The ground-state spin of spins 1/2 on an 11-site fragment of the face-centred cubic lattice

All 11 sites have spin s = 1/2. H = Σ J Sᵢ·Sⱼ over 18 bonds:
J = 1 on the path 2–3–…–6, 1–3, 2–4, 3–5, 4–7, 5–8, 5–9, 6–8, 6–9, 6–10, 8–9, 8–11, 9–10, 9–11, 10–11
Without diagonalizing, which total spin from 1/2 to 11/2 has the least energy E(S)? M is the total Sᶻ.

Bounds are rounded outwards (lower ones down, upper ones up). Differences and the percentage come from the printed bounds.

Lieb–Mattis fails on the loop 2–3–4–2, with its 3 antiferromagnetic bonds. A best collinear state turns 3, 4, 8, 9, 10 down and frustrates 3–4, 5–6, 8–9, 9–10, for an energy −4.5 + 2×1 = −2.5 and |M| = 1/2.

S(A) sums the spins on the sites A, and a ⊗ b → c gives the sizes of two spins and of their sum. In a coupled state Sᵢ acts as gᵢS(A) (projection theorem), with g = 1 at first. Joining A to B adds the energy K times the product S(A)·S(B), where K = Σ J gᵢgⱼ over the bonds between them:
  Align S(2,5,7) to 3/2: g = 1/3.
  Align S(4,9) to 1: g = 1/2.
  Align S(6,11) to 1: g = 1/2.
  Align S(8,10) to 1: g = 1/2.
  S(2,5,7) with S(4,9), 3/2 ⊗ 1 → 1/2: product (0.75 − 3.75 − 2)/2 = −2.5, K = 4×1×(1/3)×(1/2) = 2/3, energy −5/3; g scales by (3.75 − 2.5)/0.75 = 5/3 and −2/3.
  S(6,11) with S(8,10), 1 ⊗ 1 → 0: product (0 − 2 − 2)/2 = −2, K = 4×1×(1/2)×(1/2) = 1, energy −2.
  S₁ with S(2,4,5,7,9), 1/2 ⊗ 1/2 → 1: product (2 − 0.75 − 0.75)/2 = 0.25, K = 0, energy 0; g scales by 1/2 and 1/2.
  S(1,2,4,5,7,9) with S₃, 1 ⊗ 1/2 → 1/2: product (0.75 − 2 − 0.75)/2 = −1, K = 1×(1/2) + 2×1×(5/18) + 1×(−1/6) = 8/9, energy −8/9.
So min E ≤ −5/3 − 2 − 8/9 = −41/9, with S = 1/2 carried by S(1…5,7,9). A matrix-product state certifies E(1/2) ≤ −4.8971. Any sector with a lower bound above that is out.

Split H − 2M into solvable pieces, whose minima add up to a lower bound. M′ is a piece's own M:
  (1/4) S₁·S₃ − (1/4)M′ is least at 1/2 ⊗ 1/2 → 0: (1/4)×(−3/4) − (1/4)×0 = −3/16; likewise S₄·S₇
  S₆·S₁₀ − M′ is least at 1/2 ⊗ 1/2 → 0: −3/4 − 1×0 = −3/4; likewise S₈·S₁₁
  (11/24) S₃·S(1,2) − (11/16)M′ is least at 1/2 ⊗ 1 → 1/2: (11/24)×(−1) − (11/16)×(1/2) = −77/96; likewise S₄·S(2,7)
  (7/24) S₃·S(1,5) − (7/16)M′ is least at 1/2 ⊗ 1 → 1/2: (7/24)×(−1) − (7/16)×(1/2) = −49/96; likewise S₄·S(5,7)
  (5/24) S(2,3,4)² − (1/2)M′ is least at spin 1/2: (5/24)×(3/4) − (1/2)×(1/2) = −3/32
  (7/24) S(3,4,5)² is least at spin 1/2: (7/24)×(3/4) = 7/32
  (1/2) S(9,10,11)² − M′ is least at spin 1/2: (1/2)×(3/4) − 1×(1/2) = −1/8
  (1/2) S(5,6,8,9)² − M′ is least at spin 0: (1/2)×0 − 1×0 = 0
  (1/8) S(2,5)·S(3,4) − (1/8)M′ is least at 1 ⊗ 1 → 0: (1/8)×(−2) − (1/8)×0 = −1/4
Bonds in several pieces get their full J: 11/24 + 7/24 + 1/4 = 1 on 1–3; 11/24 + 5/12 + 1/8 = 1 on 2–3; 7/12 + 5/12 = 1 on 3–4; 7/12 + 7/24 + 1/8 = 1 on 3–5 (and bonds equivalent by symmetry). The pieces' fields total 11/16 + 7/16 + 1/4 = 11/8 on 1, 7; 2×11/16 + 1/2 + 1/8 = 2 on 2; 11/16 + 1/2 + 7/16 + 1/4 + 1/8 = 2 on 3, 4; 1 + 2×7/16 + 1/8 = 2 on 5; 2×1 = 2 on 6, 8, 9, 10, 11. The field missing on single spins costs at most 2×(5/8)×(1/2) = 5/8. Subtract the squares' s(s+1) terms, 15/4. The sum is −2×3/16 − 2×3/4 − 2×77/96 − 2×49/96 − 3/32 + 7/32 − 1/8 − 1/4 − 5/8 − 15/4 = −73/8, so at M = S, E(S) ≥ −73/8 + 2S. That reaches −4.8971 at S ≈ 2.11, and excludes S ≥ 5/2.

A moment bound minimizes ⟨H⟩ requiring only ⟨O†O⟩ ≥ 0 for spin polynomials O of a given degree (at degree 3, scalars and vectors on connected sites), and that S² acts as S(S+1) in the moments used. Optimality adds two facts about a sector's lowest state: ⟨[H, Sᵢ·Sⱼ×Sₖ]⟩ = 0, and ⟨[O, [H, O]]⟩ ≥ 0 for O = Σ c Sᵢ·Sⱼ. Certified bounds on E(S) (costs are for S = 1/2):
S | multiplets | degree 1 (27 moments, <0.1 s) ≥ | degree 2 (357, 0.2 s) ≥ | + optimality (357, 0.5 s) ≥ | + degree 3 (919, 1 s) ≥ | trial ≤
1/2 | 132 | −7.7065 | −4.9165 | −4.9093 | −4.8973 | −4.8971
3/2 | 165 | −7.5882 | −4.3887 | −4.3613 | −4.3274 | −4.3229
The spins not listed are already excluded.

Degree 1 removes none; degree 2 removes S = 3/2. E(1/2) is enclosed to 0.0002 (0.0041% of 4.8971). So the ground state has S = 1/2, as the collinear state suggests. The lowest level of another spin lies between −4.3274 + 4.8971 = 0.5697 and −4.3229 + 4.8973 = 0.5744 higher.

Uncertified, symmetrized ⟨Sᵢ·Sⱼ⟩ at S = 1/2 in the last relaxation (trial state in brackets), for one bond of each symmetry class: −0.59 (−0.59) on 1–3, −0.32 (−0.32) on 2–3, 0.04 (0.04) on 3–4, −0.20 (−0.20) on 3–5, −0.09 (−0.09) on 5–6, −0.60 (−0.60) on 5–9, −0.41 (−0.41) on 6–8, 0.07 (0.07) on 6–9, −0.54 (−0.54) on 6–10, −0.10 (−0.10) on 9–10, −0.41 (−0.41) on 10–11.